O(4) quantum rotors on the body-centred cubic lattice

Each site of the infinite body-centred cubic lattice has a unit vector n with 4 components, whose squared angular momentum L² has levels l(l + 2). A site has 8 neighbours.
H = ½ Σ L_i² − 4 Σ_⟨ij⟩ n_i·n_j.
Bound the ground-state energy per site, e.

Bounds are rounded outwards (lower ones down, upper ones up). Gaps come from the printed bounds.

Write the coupling as −16n·γn, where the matrix γ has 1/8 on bonds. Then −1 ≤ γ ≤ 1, and dropping L² gives e ≥ −16. Next give each bond the share |γ_ij| of its ends' kinetic energy. Its ground state is rotation invariant, and there it is |γ_ij| times the pendulum L² − 32 cos θ, with cos θ = n_i·n_j, which is tridiagonal on the zonal harmonics C_l, since cos θ C_l = ((l + 2)C_(l+1) + l C_(l−1))/(2l + 2). Its off-diagonal entries are negative, so putting any positive numbers in place of the C_l bounds it by the least ratio of a row's value to its C_l. Successive ratios C_l/C_(l−1) = 0.667, 0.514, 0.401, 0.318, 0.26, 0.269, 1, 1, … give at least −21.35. The shares add up to ½ per site, so e ≥ −10.675.

Completing a square gives L_i² ≥ div F_i − F_i² for any tangent field F_i. For a matrix B = b(γ), let F_i be the part of (Bn)_i tangent to the sphere, and s = n_i·(Bn)_i. Then L_i² ≥ 3(B_ii − s) + s² − (Bn)_i², and s² − 3s ≥ −9/4. What is left of H is a quadratic form in unit vectors, which its extreme eigenvalue bounds, so
e ≥ (3/2) tr b − 9/8 − ½ max(b² + 32γ),
with the trace taken per site and the maximum over −1 ≤ γ ≤ 1. Closed walks give tr γ² = 8/8² = 1/8, tr γ⁴ = 216/8⁴ and tr γ⁶ = 8000/8⁶, while tr γ = tr γ³ = tr γ⁵ = 0.
b = 4.42 − 3.62γ has tr b = 4.42 and b² + 32γ = 19.5364 − 0.0008γ + 13.1044γ² ≤ 32.642, so e ≥ −10.816.
b = 5.64 − 3.2γ − 2.2γ² has tr b = 5.365 and b² + 32γ = 31.8096 − 4.096γ − 14.576γ² + 14.08γ³ + 4.84γ⁴ ≤ 32.068, so e ≥ −9.112.
b = 5.66 − 2.83γ − 1.59γ² − 1.1γ³ has tr b = 5.46125 and b² + 32γ = 32.0356 − 0.0356γ − 9.9899γ² − 3.4526γ³ + 8.7541γ⁴ + 3.498γ⁵ + 1.21γ⁶ ≤ 32.036, so e ≥ −8.952.
The spherical model's b = √(32 − 32γ) has tr b ≥ 5.5492 by Gauss quadrature, so e ≥ −8.802, which is the spin-wave energy less 9/8.

From above, independent rotors with |ψ|² = exp(κ cos θ) have ⟨cos θ⟩ = m(κ) = I₂(κ)/I₁(κ) and energy (3/8)κm − 16m². At κ = 10, m = 0.854185 and e ≤ −8.470. If |ψ|² is the distribution of the directions of correlated Gaussian vectors, the bound is only −7.059.

The table collects the lower bounds, by the degree of b. Gaps to −8.470 are relative to the best trial state's zero-point energy, −8.470 + 16 = 7.530.
method | e ≥ | gap | seconds
single bonds | −10.675 | 29% | –
degree 1 | −10.816 | 31% | 0.005
degree 2 | −9.112 | 8.5% | 0.008
degree 3 | −8.952 | 6.4% | 0.008
degree 5 | −8.840 | 4.9% | 0.02
degree 8 | −8.810 | 4.5% | 0.09
square root | −8.802 | 4.4% | 0.1
So −8.802 ≤ e ≤ −8.470. Second-order perturbation theory gives −(4 × 16)/12 ≈ −5.333, above a trial state. Spin waves give −16 + 3/2 × 5.549 ≈ −7.68, above a trial state.

With N components, the coupling scaled as N(N − 1), and the better lower bound's gap relative to the size of the upper bound:
N | factor | e ≥ (bonds) | e ≥ (square root) | e ≤ | state | gap
2 | 1/6 | −1.884 | −1.659 | −1.572 | product | 5.5%
3 | 1/2 | −5.436 | −4.577 | −4.383 | product | 4.4%
5 | 5/3 | −17.60 | −14.34 | −13.84 | product | 3.6%
9 | 6 | −62.24 | −49.63 | −48.14 | product | 3.1%
16 | 20 | −205.60 | −162.00 | −157.60 | product | 2.8%
32 | 248/3 | −844.80 | −660.76 | −644.44 | Gaussian | 2.5%